Freezing one spin at a time: a lower bound for a 14-site piece of the square lattice in the attractive Hubbard model

The sites, with one orbital each, lie on a square grid:

 1   2
 3   4   5   6
     7   8   9  10  11
            12  13  14

The 18 nearest-neighbour bonds are 1–2, 3–4–5–6, 7–8–9–10–11, 12–13–14, 1–3, 2–4, 4–7, 5–8, 6–9, 9–12, 10–13 and 11–14. The Hamiltonian is H = −Σ tᵢⱼhᵢⱼ + U Σ nᵢ↑nᵢ↓, where hᵢⱼ = Σσ (c†ᵢσ cⱼσ + h.c.) hops along a bond. The hopping tᵢⱼ is −0.3 on the diagonals 1–4, 2–3, 2–5, 3–7, 4–8, 5–7, 5–9, 6–8, 6–10, 8–12, 9–13, 10–12, 10–14 and 11–13, and 1 on the other bonds, with U = −4.

We bound E₀, the lowest energy of this finite lattice model with 14 electrons, from below using only 14×14 matrices.

Bounds are rounded outwards (lower ones down, upper ones up), unless marked “about”. Gaps and percentages come from the printed numbers.

The one-electron levels are −2.170, −1.974, −1.635, −1.141, −1.010, −0.839, −0.362, −0.339, −0.036, 0.558, 0.888, 1.868, 2.774 and 3.418, so 14 free electrons close a shell below a gap of 0.023. Minimizing the one-body part and the interaction separately gives about −46.26. From above, the best determinant found gives −35.711 and a matrix-product state of bond dimension 200 gives E₀ ≤ −37.078, a correlation energy of 1.367.

Every multiplet has a state with seven electrons of each spin. Write H = H↑ + H↓, where H↑ has the up spins' one-body terms and half of the interaction. The down electrons don't move in H↑ (a Falicov–Kimball model), so its minimum is found by freezing them on seven sites, lowering those by 2, and filling the lowest seven levels. H↓ has the same minimum. There are 3,432 patterns, and all were bounded in interval arithmetic in 0.2 s. These are the lowest eight and the highest two. A bond is cut if just one of its ends holds a frozen electron.

frozen on | equivalent patterns | nearest-neighbour bonds cut | moving electrons there | energy ≥
{1, 4, 6, 8, 10, 12, 14} | 1 | 18 | 5.83 | −19.2521
{2, 3, 5, 7, 9, 11, 13} | 1 | 18 | 5.84 | −19.2465
{1, 4, 5, 8, 9, 11, 13} | 1 | 15 | 5.72 | −19.2131
{1, 4, 6, 8, 9, 11, 13} | 1 | 16 | 5.76 | −19.1583
{1, 4, 5, 7, 9, 11, 13} | 1 | 16 | 5.78 | −19.1398
{1, 4, 5, 8, 10, 12, 14} | 1 | 15 | 5.73 | −19.0595
{2, 3, 5, 8, 9, 11, 13} | 1 | 15 | 5.75 | −19.0480
{2, 3, 5, 7, 9, 10, 13} | 1 | 15 | 5.77 | −19.0052
{1, 3, 5, 6, 12, 13, 14} | 1 | 8 | 5.15 | −17.6618
{1, 2, 7, 8, 12, 13, 14} | 1 | 8 | 5.11 | −17.6213

With {1, 4, 6, 8, 10, 12, 14} frozen, the filled levels are −3.339, −3.200, −2.913, −2.748, −2.519, −2.343 and −2.190, and the next is −0.578. No pattern cuts more than its 18 bonds. Before rounding, the filled levels add up to the table's first energy, so E₀ ≥ 2×(−19.2521) = −38.5042. That closes 84% of the distance from −46.26 to the upper bound and leaves 104% of the correlation energy.

Nothing yet makes the frozen and the moving electrons share one density, as the two spins do at Sᶻ = 0 in any multiplet. Adding Σ wᵢ(nᵢ↑ − nᵢ↓) to H↑ and subtracting it from H↓ leaves H unchanged, and keeps the halves mirror images. A moving electron now pays wᵢ and a frozen one −wᵢ. The table gives densities per spin and site for the pattern above, each rounded on its own, and tuned values of w, with w₁ = 0.

site | frozen | moving | trial state | w
1 | 1 | 0.84 | 0.60 | 0
2 | 0 | 0.13 | 0.34 | 0.09
3 | 0 | 0.13 | 0.35 | 0.07
4 | 1 | 0.80 | 0.65 | 0.25
5 | 0 | 0.18 | 0.57 | 0.01
6 | 1 | 0.84 | 0.45 | 0.06
7 | 0 | 0.15 | 0.42 | 0.06
8 | 1 | 0.82 | 0.62 | 0
9 | 0 | 0.25 | 0.59 | 0.26
10 | 1 | 0.83 | 0.48 | 0.07
11 | 0 | 0.16 | 0.52 | −0.01
12 | 1 | 0.84 | 0.41 | 0.03
13 | 0 | 0.18 | 0.58 | −0.01
14 | 1 | 0.85 | 0.41 | 0.04

lowest patterns now | bonds cut | filled levels' sum ≥ | Σw over the pattern | energy ≥
{1, 4, 6, 8, 10, 12, 14} | 18 | −18.7945 | 0.45 | −19.2445
{2, 3, 5, 7, 9, 11, 13} | 18 | −18.7738 | 0.47 | −19.2438
{1, 4, 5, 8, 9, 11, 13} | 15 | −18.7423 | 0.5 | −19.2423
{1, 4, 6, 8, 9, 11, 13} | 16 | −18.6627 | 0.55 | −19.2127
{1, 4, 5, 7, 9, 11, 13} | 16 | −18.6363 | 0.56 | −19.1963
{1, 4, 5, 8, 9, 10, 14} | 13 | −18.4186 | 0.63 | −19.0486

So E₀ ≥ 2×(−19.2445) = −38.4890, and the gap shrinks by 1%, to 103% of the correlation energy. For other U and electron numbers N the same steps give:

U | N | a lowest pattern at w = 0 | bonds cut | E₀ ≥ | with tuned w | E₀ ≤ (determinant)
0.5 | 14 | {2, 3, 6, 7, 10, 12, 14} | 15 | −16.844 | −16.778 | −16.548
2 | 14 | {2, 3, 6, 7, 10, 12, 14} | 15 | −13.528 | −13.397 | −11.709
4 | 14 | {2, 3, 5, 7, 9, 11, 13} | 18 | −10.505 | −10.491 | −7.703
8 | 14 | {1, 4, 6, 8, 10, 12, 14} | 18 | −7.141 | −7.135 | −4.310
16 | 14 | {1, 4, 6, 8, 10, 12, 14} | 18 | −4.170 | −4.170 | −2.225
−4 | 8 | {1, 4, 9, 13} | 13 | −23.594 | −23.138 | −21.432
−4 | 10 | {1, 4, 9, 11, 13} | 15 | −28.729 | −28.373 | −26.288
−4 | 12 | {1, 4, 8, 9, 11, 13} | 16 | −33.661 | −33.484 | −30.994
−4 | 16 | {2, 3, 4, 6, 8, 10, 12, 14} | 16 | −42.651 | −42.383 | −39.693
−4 | 18 | {2, 3, 5, 6, 7, 8, 10, 12, 14} | 15 | −46.452 | −46.148 | −43.659
−4 | 20 | {2, 3, 5, 6, 7, 8, 10, 11, 12, 13} | 12 | −50.024 | −49.680 | −47.339